Ground-state energy of a 3:1:1 mixture of point ions with Z = 1, 4 and 12 in 3 dimensions

Classical point ions of the species P, Q and R, with charges Z = 1, 4 and 12, fill space in the proportions 3:1:1. The pair energy is Z_i Z_j/r. A rigid background of charge density −1 neutralizes them, so a formula unit takes the volume 19. Bound E₀, the infimum of the energy per formula unit P₃QR over all periodic arrangements, with any cell.

Bounds are rounded outwards (lower ones down, upper ones up). Gaps and other differences come from the printed bounds.

Spread each charge over a ball of radius a. That can only lower the repulsions, and the smeared system's field energy is nonnegative. Undoing the self-energy and the change in the background's attraction leaves −3Z²/(5a) − 2πZa²/5 per particle (Onsager, Lieb and Narnhofer). With one radius for all, the best volume is ΣZ²/ΣZ = 163/19, so a = 1.270 and E₀ ≥ −115.52 (bounds use the unrounded a). It's better to let each cover just the background that it neutralizes, which gives −0.9Z²/a:
species | a | bound per particle | number
P | 0.62035 | −1.45080 | 3
Q | 0.98475 | −14.62308 | 1
R | 1.4202 | −91.25167 | 1
The sum is E₀ ≥ −110.228.

Neutral crystals can coexist as thick slabs, and their energies add. The table gives Ewald energies per particle. It has the pure crystals and the best compounds tried (overall or for this composition), whose free parameters are tuned within a range.
formula | structure type | if unmixed | change | value, at most
P | bcc | – | – | −1.44423
Q | bcc | – | – | −14.55693
R | bcc | – | – | −90.83892
PR | rock salt | −46.14158 | −0.14 | −46.27974
PR | NiAs (c/a = 1.63) | −46.14158 | −0.14 | −46.27907
P₂Q | AlB₂ (c/a = 1.06) | −5.81513 | −0.014 | −5.82866
P₃QR | cubic perovskite | −21.94571 | −0.060 | −22.00584
P₅Q | CaCu₅ (c/a = 0.72) | −3.62968 | −0.0042 | −3.63390
P₆R | CaB₆ | −14.21490 | −0.048 | −14.26289
P₁₃Q | NaZn₁₃ | −2.38085 | −0.0048 | −2.38563
The lowest combination with the right composition is PR + P₂Q, with E ≤ −110.0454. Here PR is Fm-3m with a = 3.733, P at (0, 0, 0), R at (1/2, 1/2, 1/2). Here P₂Q is P6/mmm with a = 1.870 and c/a = 1.059, Q at (0, 0, 0), P at (1/3, 2/3, 1/2). This state is 0.1826 above the better smearing bound. Overlaps account (from unrounded values) for 1.2% (P–P), 3.2% (P–Q), 4.4% (P–R), 0.3% (Q–Q) and 12.9% (R–R), and field energy for the rest.

More generally, replace each pair energy by a smooth h_ij(r) that is no larger. If the matrix of Fourier transforms ĥ_ij(k) is positive semidefinite, the sum of h over all pairs and self-pairs is a sum of squares over k, so keeping k = 0 alone gives E₀ ≥ [Σ n_i n_j ∫(h_ij − v_ij)/19 − Σ n_i h_ii(0)]/2, where n = 3, 1, 1 and v_ij is the true pair energy. A semidefinite program takes h_ij as a Gaussian-smoothed pair energy plus a polynomial in r² times a Gaussian, and interval arithmetic verifies it. Its dual is the relaxed optimum, a set of neighbour shells (uncertified, and counted only above 0.02 neighbours) that no crystal need have. The uniform balls aren't among these functions, which is why a low degree can do worse. The table has the nearest shell of the pairs with R. Gaps are relative to the size of the upper bound.
method | R around P | R around Q | R around R | lower bound | gap | seconds (per Gaussian width)
one radius | – | – | – | −115.52 | 5.0% | –
own radii | – | – | – | −110.228 | 0.17% | –
degree 3 | – | 4.57 at 2.50 | 104 at 3.20 | −111.19 | 1.0% | 0.7
degree 7 | 4.63 at 1.91 | 3.04 at 2.26 | 8.76 at 2.68 | −110.177 | 0.12% | 1.2
degree 15 | 4.37 at 1.89 | 3.38 at 2.24 | 8.05 at 2.67 | −110.1210 | 0.069% | 2.7
degree 25 | 4.05 at 1.89 | 5.98 at 2.24 | 6.53 at 2.67 | −110.1181 | 0.066% | 4.9
So −110.1181 ≤ E₀ ≤ −110.0454. For comparison, PR has 12 P around P at 2.64, 6 R around P at 1.87 and 12 R around R at 2.64; P₂Q has 3 P around P at 1.08, 6 Q around P at 1.47 and 6 Q around Q at 1.87.

Do the species mix? For one species with Z = 1 at density 1, the same method proves an energy ε of at least −1.448107 per particle. By scaling, a fully separated state, whatever its crystals, has E ≥ Σ n Z^(5/3) ε ≥ −110.0231, and the pure crystals above give E ≤ −109.7285. The combination above is lower, so mixing saves between 0.0223 and 0.3896 per formula unit.